Pairing of 8 active neutrons in orbits of a spherical Nilsson potential: quasi-spin bounds

Above a frozen core, the model keeps four levels (0d3/2, 0f7/2, 1p3/2, 0f5/2) at ε = 0, 4.8, 7.4, 8.1 MeV, with room for Ω = 2, 4, 2, 3 time-reversed pairs. All 8 neutrons are paired (seniority 0). With p_j pairs in level j, and S₊ = Σ S_j₊ creating a pair in any state,
H = 9.6 p₂ + 14.8 p₃ + 16.2 p₄ − G S₊S₋, G = 2 MeV.
Bound the lowest energy E in this sector.

Bounds are rounded outwards (lower ones down, upper ones up), and the terms that go into them to the safe side. Gaps come from the printed numbers, unless stated otherwise.

The levels are quasi-spins 1, 2, 1, 3/2, with S_j₊S_j₋ = p_j(Ω_j − p_j + 1). The Fermi sea p = (2, 2, 0, 0) gives E ≤ 19.2 − 2·(2·1 + 2·3) = 3.2. The total quasi-spin is ≤ 11/2, so its Casimir gives S₊S₋ ≤ 4·8 = 32 and E ≥ 19.2 − 2·32 = −44.8. The state φ that attains 32 fills each level to 4/11, and has energy (4/11)·116.6 − 64 ≤ −21.60.

Pair vibrations (RPA). Close the lowest level, with two pairs and energy 0. Let b = S_j₋/√Ω_j above and S_j₊/√Ω_j below. Then b†b is at most the number of excitations and [b, b†] ≤ 1, so Bogoliubov's sum of squares for true bosons, if stable, still bounds H from below. Give the bosons the coupling 0.49, and bound the other 1.51 of G by the Casimir. The modes solve
2/z + 4/(9.6 − z) + 2/(14.8 − z) + 3/(16.2 − z) = 1/0.49.
At z = 6.226 the left side is at most 0.3212336 + 1.1855365 + 0.2332634 + 0.3007821 < 1/0.49, so this chemical potential is stable, and the root below that is ≤ 1.703. Its shift from the closed level gives the zero-point energy, and the two extra pairs count at the chemical potential, so E ≥ 0 + 2·6.226 − (1.703 − 0) − 1.51·32 ≥ −37.58.

Schur complement. The state φ draws 4 of 11 places without replacement, so its energy variance is (4·7/10)·[1594.04/11 − (116.6/11)²] ≤ 91.148. Orthogonal to φ the quasi-spin is ≤ 9/2, so S₊S₋ ≤ 3·7 and H ≥ 19.2 − 2·21 = −22.8. The lower root of (−21.6 − E)(−22.8 − E) = 91.148 gives E ≥ −31.77.

Two-level pieces. Write H as a sum of three pieces, each with one step of the spectrum and a share of G, so that E is at least the sum of their minima. With q pairs above level k, a piece is tridiagonal in q, for two quasi-spins that Perron–Frobenius makes maximal.
k | piece | quasi-spins | q | lowest ≥
1 | 9.6 q − 1.14 S₊S₋ | 1, 9/2 | 2 to 4 | −8.373
2 | 5.2 q − 0.72 S₊S₋ | 3, 5/2 | 0 to 4 | −15.876
3 | 1.4 q − 0.14 S₊S₋ | 4, 3/2 | 0 to 3 | −3.532
Piece 1 has diagonal (−1.32, 2.58, 11.04) and off-diagonal −1.14·(√42, √48). Shifted by 8.373, its pivots are 7.05, 3.21, 0.0039 > 0.
Piece 2 has diagonal (−8.64, −7.04, −2.56, 4.8, 15.04) and off-diagonal −0.72·(√60, √96, √90, √48). Shifted by 15.876, its pivots are 7.24, 4.54, 2.35, 0.807, 0.082 > 0.
Piece 3 has diagonal (−2.8, −1.54, 0.28, 2.66) and off-diagonal −0.14·(√60, √72, √42). Shifted by 3.532, its pivots are 0.732, 0.385, 0.151, 0.73 > 0.
Summing all three, E ≥ −27.79.

Barta. No off-diagonal element of H is positive, so E is at least the least local energy Hψ/ψ of any ψ > 0. With the amplitude Π x_j^p_j on each placement of the 4 pairs, Hψ/ψ = Σ 2ε_j p_j − G[4 + (Σ p_j/x_j)(Σ (Ω_j − p_j) x_j)]. For x = 1, 0.614, 0.498, 0.475, the five lowest of the 26 fillings p and the highest are
(0, 4, 0, 0): 38.4 − 2·(4 + 6.515·4.421) ≥ −27.21
(2, 2, 0, 0): 19.2 − 2·(4 + 5.2574·3.649) ≥ −27.17
(0, 0, 2, 2): 62 − 2·(4 + 8.227·4.931) ≥ −27.14
(0, 0, 1, 3): 63.4 − 2·(4 + 8.324·4.954) ≥ −27.08
(0, 3, 1, 0): 43.6 − 2·(4 + 6.8941·4.537) ≥ −26.96
(2, 0, 0, 2): 32.4 − 2·(4 + 6.2106·3.927) ≥ −24.38
So E ≥ −27.21.

The projected BCS state (S₁₊ + 0.63 S₂₊ + 0.5 S₃₊ + 0.47 S₄₊)⁴|0⟩/4! has a squared norm of about 9.04, the t⁴ coefficient of (1 + t)² (1 + 0.3969 t)⁴ (1 + 0.25 t)² (1 + 0.2209 t)³. It has ⟨p⟩ ≈ 1.25, 1.50, 0.529, 0.718 and, from unrounded values, Σ 2ε_j⟨p_j⟩ ≤ 33.85983 and ⟨S₊S₋⟩ ≥ 29.879585, so E ≤ 33.85983 − 2·29.879585 ≤ −25.8993. Barta's least and greatest local energies Hψ/ψ for a converged ψ > 0 (26 components, 10 ms) give −25.9055 ≤ E ≤ −25.9054, with ⟨p⟩ ≈ 1.26, 1.50, 0.525, 0.716. That upper bound is a gain of 29.1054 MeV on the sea, of which this projected state misses 0.021%.

The column G = 2 gives the gap from each lower bound above to −25.9054, as a share of that gain. The other two use their own gains, and retuned, unrounded bounds.
method | G = 0.5 | G = 2 | G = 8 | time
Casimir | 434% | 65% | 13% | <1 ms
bosons | 112% | 40% | 8.8% | 50 ms
Schur | 374% | 20% | 0.19% | <1 ms
two-level pieces | 109% | 6.5% | 0.29% | 20 ms
Barta | 55% | 4.5% | 0.19% | 10 ms